Symmetry sectors of the t–J model on a trigonal bipyramid

The bonds ⟨ij⟩ are 1–2, 1–3, 1–4, 1–5, 2–3, 2–4, 2–5, 3–4, 3–5. N electrons, at most one to a site, hop with amplitude −t and interact by Σ J(Sᵢ·Sⱼ − nᵢnⱼ/4). Enclose the lowest eigenvalue E₀, and find its symmetry, for
  N = 4; t = −1 on 1–2, 1–3, 2–3 and −2 elsewhere; J = 6 on 1–2, 1–3, 2–3 and 2 elsewhere

Bounds are rounded outwards (lower ones down, upper ones up), and the distance from E₀ to the levels of any other sector is rounded down.

Label an empty site 0, and order the creation operators by site, ↑ before ↓. A symmetry relabels them, and reordering gives a sign. Take Sᶻ = 0, which every multiplet has. Split the 30 states by their signs under the site swap (1 2)(4 5), the site swap (1 2) and ↑ ↔ ↓. In a sector, the amplitudes of a few configurations fix the rest, and each row below gives Hψ at one of them.

Sector (+ + +), on ↑↓↑↓0, ↑↓0↑↓, ↑0↓↑↓: [[−12, 2, −2], [4, −8, 2], [−2, 1, −7]]. Its characteristic polynomial is x³ + 27x² + 222x + 576 = (x + 6)(x² + 21x + 96). The lowest root is −21/2 − √57/2 ≈ −14.2749.

Sector (+ + −), on ↑↓↑↓0, ↑0↓↑↓: [[−10, 2], [2, −1]]. Each diagonal entry, less the sizes of the rest of its row, gives the start of a Gershgorin disc: −12, −3. So no level is below −12.

Sector (+ − +), on ↑↑↓↓0, ↑↑0↓↓, ↑↓↑↓0, ↑↓0↑↓, ↑0↑↓↓, ↑0↓↑↓: [[−8, −2, 8, 0, 0, 4], [−4, −4, 0, 4, 2, 0], [4, 0, −4, −2, 2, 2], [0, 2, −4, −2, 0, 2], [0, 1, 4, 0, −5, 4], [2, 0, 2, 1, 2, −3]]. Its polynomial is x⁶ + 26x⁵ + 183x⁴ − 58x³ − 3800x² − 5568x + 9216 = (x − 4)(x − 1)(x + 6)(x + 8)(x² + 17x + 48). The lowest root is −17/2 − √97/2 ≈ −13.4244.

Sector (+ − −), on ↑↑↓↓0, ↑↑0↓↓, ↑↓↑↓0, ↑0↑↓↓, ↑0↓↑↓: [[−8, −2, 4, 0, 4], [−4, −4, 0, 2, 0], [2, 0, −6, 2, −2], [0, 1, 4, −5, 0], [2, 0, −2, 0, −9]]. Its polynomial is x⁵ + 32x⁴ + 363x³ + 1784x² + 3652x + 2592 = (x + 2)(x + 8)(x³ + 22x² + 127x + 162). At x = −13.46 − u, x³ + 22x² + 127x + 162 is −(u³ + 18.38u² + 78.2748u + 0.214…), which has no zero for u ≥ 0, and at x = −13.45 it has the other sign, about 0.57. The factor x + 8 vanishes at −8 and x + 2 vanishes at −2. So the lowest root lies between −13.46 and −13.45.

Sector (− + +), on ↑↓↑↓0, ↑0↑↓↓, ↑0↓↑↓: [[−12, 2, −2], [4, −3, 4], [−2, 2, −1]]. Its polynomial is x³ + 16x² + 31x − 48 = (x − 1)(x² + 17x + 48). The lowest root is −17/2 − √97/2 ≈ −13.4244.

Sector (− + −), on ↑↓↑↓0, ↑↓0↑↓, ↑0↑↓↓, ↑0↓↑↓: [[−10, −2, 2, 2], [−4, −8, 0, 2], [4, 0, −3, 0], [2, 1, 0, −7]]. Its polynomial is x⁴ + 28x³ + 259x² + 924x + 972 = (x + 6)(x³ + 22x² + 127x + 162). At x = −13.46 − u, x³ + 22x² + 127x + 162 is −(u³ + 18.38u² + 78.2748u + 0.214…), and at x = −13.45 it is about 0.57. The factor x + 6 vanishes at −6. So the lowest root lies between −13.46 and −13.45.

Sector (− − +), on ↑↑↓↓0, ↑↓↑↓0, ↑0↓↑↓: [[−8, 8, −4], [4, −4, 2], [−2, 2, −9]]. Its polynomial is x³ + 21x² + 96x = x(x² + 21x + 96). The lowest root is −21/2 − √57/2 ≈ −14.2749.

Sector (− − −), on ↑↑↓↓0, ↑↓↑↓0, ↑↓0↑↓, ↑0↓↑↓: [[−8, 4, 0, −4], [2, −6, 2, −2], [0, 4, −2, 2], [−2, −2, 1, −3]]. Its polynomial is x⁴ + 19x³ + 94x² + 48x = x(x + 8)(x² + 11x + 6). The lowest root is −11/2 − √97/2 ≈ −10.4244.

So E₀ = −21/2 − √57/2 ≈ −14.2749, in sectors (+ + +) and (− − +). Every level of the other sectors is at least 0.81 higher.